Slowest relaxation of a stirred mixture of 4 species

N particles react by
2A ⇌ A + B, k = 2 forward, 4 back
2A ⇌ 2B, k = 2 forward, 8 back
A + D ⇌ B + C, k = 3 forward, 2 back
2B ⇌ 2D, k = 1 forward, 1 back
2C ⇌ C + D, k = 1 forward, 3 back
at rates k·nn′/N, or k·n(n − 1)/N for like reactants. Bound the master equation's least nonzero decay rate Δ, over all compositions, as N → ∞.

All bounds are rounded outwards (lower ones down, upper ones up). The percentage width comes from the printed bounds.

Write dp/dt = −Hp/N. Detailed balance holds at A:B:C:D = 2:1:3:1, so H is similar to a sum of positive terms hᵢⱼ, one for each pair of particles. Two particles: H = [[8,−4,−16,0], [−4,4,0,0], [−4,0,18,−2], [0,0,−2,2]] on AA,AB,BB,DD; H = [[3,−2], [−3,2]] on AD,BC; H = [[2,−3], [−2,3]] on CC,CD; and H = 0 on any other pair. So a pair term has norm at most 22.786.

Upper bounds. The fractions obey a′ = −6a² + 4ab − 3ad + 16b² + 2bc, b′ = 6a² − 4ab + 3ad − 18b² − 2bc + 2d², c′ = 3ad − 2bc − c² + 3cd, d′ = −3ad + 2b² + 2bc + c² − 3cd − 2d². Near an equilibrium, linear observables are eigenfunctions up to an error of order 1/√N, so each nonzero eigenvalue x of the linearized dynamics is at least Δ. Its matrix is minus the Jacobian. For example, by composition A:B:C:D,
2:1:3:1 has [[23,−46,−2,6], [−23,50,2,−10], [−3,6,5,−15], [3,−10,−5,19]]/7, x(49x³ − 679x² + 1728x − 436) = 0, so Δ ≤ 0.2832.

Lower bounds. H² sums products of pair terms that coincide (≥ 0), share one particle (T) or are disjoint (R ≥ 0). If T + tR ≥ κH for n particles and some fixed t, averaging over the n-subsets of N particles gives T + tR(n − 3)/(N − 3) ≥ κH(N − 2)/(n − 2). For large N the left side is at most H², so Δ ≥ κ/(n − 2). For n = 3, κ is the least generalized eigenvalue away from the zero mode. On the classes of connected states on which H acts:
AAA,AAB,ABB,ACC,ACD,ADD,BBB,BCC,BCD,BDD: H = [[24,−8,−16,0,0,0,0,0,0,0], [−12,16,−8,0,0,0,−48,0,0,0], [−12,−4,26,0,0,−2,0,0,0,0], [0,0,0,2,−3,0,0,0,0,0], [0,0,0,−2,6,0,0,−4,0,0], [0,0,−2,0,0,8,0,0,−2,0], [0,−4,0,0,0,0,54,0,0,−2], [0,0,0,0,−3,0,0,6,−3,0], [0,0,0,0,0,−6,0,−2,5,0], [0,0,0,0,0,0,−6,0,0,2]], T = [[432,−160,−320,0,0,0,384,0,0,0], [−240,368,−112,0,0,16,−2112,0,0,64], [−240,−56,448,0,0,−28,0,0,4,0], [0,0,0,0,−9,0,0,12,0,0], [0,0,0,−6,24,0,0,−28,12,0], [0,8,−28,0,0,42,0,4,−16,0], [48,−176,0,0,0,0,1944,0,0,−72], [0,0,0,6,−21,18,0,24,−18,0], [0,0,12,0,6,−48,0,−12,18,0], [0,16,0,0,0,0,−216,0,0,8]], κ⁹ − 74κ⁸ + 1740κ⁷ − 13736κ⁶ − 10337κ⁵ + 396966κ⁴ − 261824κ³ − 2788352κ² − 734592κ − 27648 = 0, κ = −3.925
AAC,AAD,ABC,ABD,BBC,BBD,CCC,CCD,CDD,DDD: H = [[8,0,−4,0,−16,0,0,0,0,0], [0,14,−2,−4,0,−16,0,0,0,0], [−4,−6,6,0,0,0,0,0,0,0], [0,−4,0,7,−4,0,0,0,0,0], [−4,0,0,−3,22,0,0,0,−2,0], [0,−4,0,0,0,18,0,0,0,−6], [0,0,0,0,0,0,6,−6,0,0], [0,0,0,0,0,0,−6,8,−6,0], [0,0,0,0,−2,0,0,−2,8,0], [0,0,0,0,0,−2,0,0,0,6]], T = [[0,24,−8,48,−64,0,0,0,0,0], [8,114,−30,−36,16,−96,0,0,0,0], [−8,−90,22,24,0,96,0,0,0,0], [16,−36,8,30,−96,0,0,0,8,0], [−16,12,0,−72,152,0,0,4,−20,0], [0,−24,8,0,0,8,0,0,0,−24], [0,0,0,0,0,0,42,−54,36,0], [0,0,0,0,12,0,−54,72,−66,0], [0,0,0,6,−20,0,12,−22,42,0], [0,0,0,0,0,−8,0,0,0,24]], κ(κ − 4)(11κ⁷ − 239κ⁶ + 847κ⁵ + 10771κ⁴ − 58150κ³ − 98584κ² + 416064κ + 379008) = 0, κ = −6.006
That proves nothing.

Lower bounds on Δ as n grows. Knabe's version uses only the n-particle gap ε and the pair term's norm, and the other columns are κ/(n − 2):
n | largest matrix | gap ε of H ≥ | Knabe (ε − 22.786)/(n − 2) | t = 0 | t = 1 | t = 100 | seconds
3 | 10 | 0.2859 | none | fails (≈ −6.0) | fails (≈ −6.0) | fails (≈ −6.0) | 0.02
4 | 19 | 0.6108 | none | fails (≈ −3.7) | fails (≈ −2.9) | fails (≈ −1.8) | 0.02
5 | 28 | 0.9156 | none | fails (≈ −2.0) | fails (≈ −1.4) | 0.168 | 0.04
7 | 60 | 1.498 | none | fails (≈ −0.92) | fails (≈ −0.55) | 0.249 | 0.04
10 | 146 | 2.369 | none | fails (≈ −0.48) | fails (≈ −0.19) | 0.266 | 0.2
15 | 408 | 3.795 | none | fails (≈ −0.23) | 0.00682 | 0.2736 | 2

So 0.2736 ≤ Δ ≤ 0.2832, a width of 3.4% of the upper bound. A worst state (uncertified) at n = 15, t = 100 has mean composition 29:14:43:14%, against 29:14:43:14% for the best equilibrium above.